The best shape of cluster for the Hubbard model on the simple cubic lattice at n = 7/8

Spin-½ electrons move on an infinite three-dimensional lattice. The bond vectors, in the lattice basis, are (1,0,0), (0,1,0), (0,0,1). Each site has six bonds.

  H = −Σ_bonds t T_ij + Σ_sites U d_i,

with T_ij = Σ_σ (c†_iσ c_jσ + h.c.), n_i = n_i↑ + n_i↓ and d_i = n_i↑ n_i↓. Here t = 1 and U = 10. There are n = 7/8 electrons per site, and e is the ground-state energy per site.

Which of these clusters of five sites gives the highest lower bound on e? Sites are named by position, so 100 is the site at (1,0,0).
  (a) 000 001 002 011 111
  (b) 000 001 010 101 110
  (c) 001 010 011 012 021
  (d) 000 001 010 011 100

Bounds are rounded outwards (lower ones down, upper ones up). Gaps come from the printed numbers.

Averaging a ground state over the lattice's symmetries keeps its energy and gives equivalent terms equal means. So if a cluster operator h has the same total coefficient, for each type of term, as one cell of H − μ Σ n_i, then e − 0.875μ = ⟨h⟩, which is at least the lowest level λ of h over all sectors of particle number and Sᶻ. Each bound has its own best μ, and a cluster's means refer to a mixture of the lowest states of h with the right density. A cell has three bonds, so with the sites numbered as listed, equal weights are:
cluster | bonds | shape | weight of a bond | of a site
(a) | 12 23 24 45 | tree | 3/4 | 1/5
(b) | 12 13 24 35 | path | 3/4 | 1/5
(c) | 13 23 34 35 | star | 3/4 | 1/5
(d) | 12 13 15 24 34 | 4-ring, one dangling site | 3/5 | 1/5

Upper bounds come from trial states. Uncorrelated sites, filled at random so as to minimize just the on-site terms, have energy 0. A Hartree–Fock state in a tripled cell (local spins up to 0.39, hardly any net spin) gives e ≤ −0.6918. Separate rods holding 2/3 of the bonds, in matrix-product states of bond dimension 50, give e ≤ −0.6418. A gap is the distance from a lower bound to −0.6918, relative to the energy 0.6918 gained over the uncorrelated sites.

Each bound is at its best μ. N lists the particle numbers in one optimal mixture, with uncertified probabilities.
cluster | equal weights | optimized weights | gap | N | seconds
(a) | −2.5372 | −2.1851 | 216% | 4 (0.625), 5 (0.375) | 0.2
(b) | −2.6865 | −2.5396 | 267% | 4 (0.625), 5 (0.375) | 0.2
(c) | −2.1352 | −1.8538 | 168% | 4 (0.625), 5 (0.375) | 0.1
(d) | −2.0320 | −1.8870 | 173% | 4 (0.625), 5 (0.375) | 0.2

Cluster (c) is best after optimization, while with equal weights (d) is best. More bonds do not settle it: (d) has 5, against 4 in (c). Reweighting helps (a) most, by 0.3521.

The weights of (b), at μ = 2.7, round to
  h = −2.07(T_12 + T_13)/2 − 0.93(T_24 + T_35)/2 + 3.63 d_1 + 5.06(d_2 + d_3)/2 + 1.31(d_4 + d_5)/2 − 0.93 n_1 − 1.3(n_2 + n_3)/2 − 0.47(n_4 + n_5)/2.
With 0, 1, 2, … electrons the lowest levels are about 0.00, −2.31, −3.88, −4.51, −4.902, −4.902, −4.52, −3.69, −2.11, 0.77, 4.60. The proved minimum gives e ≥ −4.9022 + 2.7 × 0.875 = −2.5397. A separate certificate, not shown, has less rounded coefficients, and its own minimum over all particle numbers gives −2.5396.

The weights of (d), at μ = 2.15, round to
  h = −1.53(T_12 + T_13)/2 − 0.35 T_15 − 1.12(T_24 + T_34)/2 + 3.63 d_1 + 4.1(d_2 + d_3)/2 + 1.6 d_4 + 0.67 d_5 − 0.91 n_1 − 0.86(n_2 + n_3)/2 − 0.25 n_4 − 0.13 n_5.
The levels are about 0.00, −1.97, −3.42, −3.71, −3.769, −3.769, −3.18, −1.88, −0.52, 2.20, 5.70. The proved minimum gives e ≥ −3.7687 + 2.15 × 0.875 ≥ −1.8875. A separate certificate with less rounded coefficients gives −1.8870.

For (c), at μ = 2.71, h is the sum over rows of the coefficient times the average of the operators.
operators | equal share | mean at equal shares (uncertified) | optimized coefficient, rounded
d_i, total 10:
  d_1, d_2, d_4, d_5 | 4/5 | 0.04 | 2.11
  d_3 | 1/5 | 0.14 | 7.89
n_i, total −2.71:
  n_1, n_2, n_4, n_5 | 4/5 | 0.87 | −0.37
  n_3 | 1/5 | 0.89 | −2.34
The terms that leave no choice add −3(T_13 + T_23 + T_34 + T_35)/4.
The levels are about 0.00, −3.09, −4.15, −4.183, −4.225, −4.225, −3.85, −3.46, −3.07, −1.38, 4.58. The proved minimum gives e ≥ −4.2252 + 2.71 × 0.875 ≥ −1.8540. A separate certificate with less rounded coefficients gives −1.8538. Equal weights let ⟨d_3⟩ exceed ⟨d_1⟩ by 0.10, and the optimum brings both to about 0.06.

The gap 1.1620 of (c) splits among the terms of H by the difference of their uncertified means:
term | coefficient per site | mean in the bound | in the best trial state | part of the gap
T_ij | −3 | 0.8278 | 0.3616 | 1.399
d_i | 10 | 0.0630 | 0.0393 | −0.237

Two shapes can share H, each adding its own λ. Pairing (c) with (a), (b) or (d) gains nothing at this precision.

Result: −1.8538 ≤ e ≤ −0.6918, a gap of 168%. The lower bound comes from the separate certificate for cluster (c).

With U tripled, the optimized bounds become (a) −1.3847, (b) −1.5512, (c) −1.2600 and (d) −1.1997, so now (d) is best.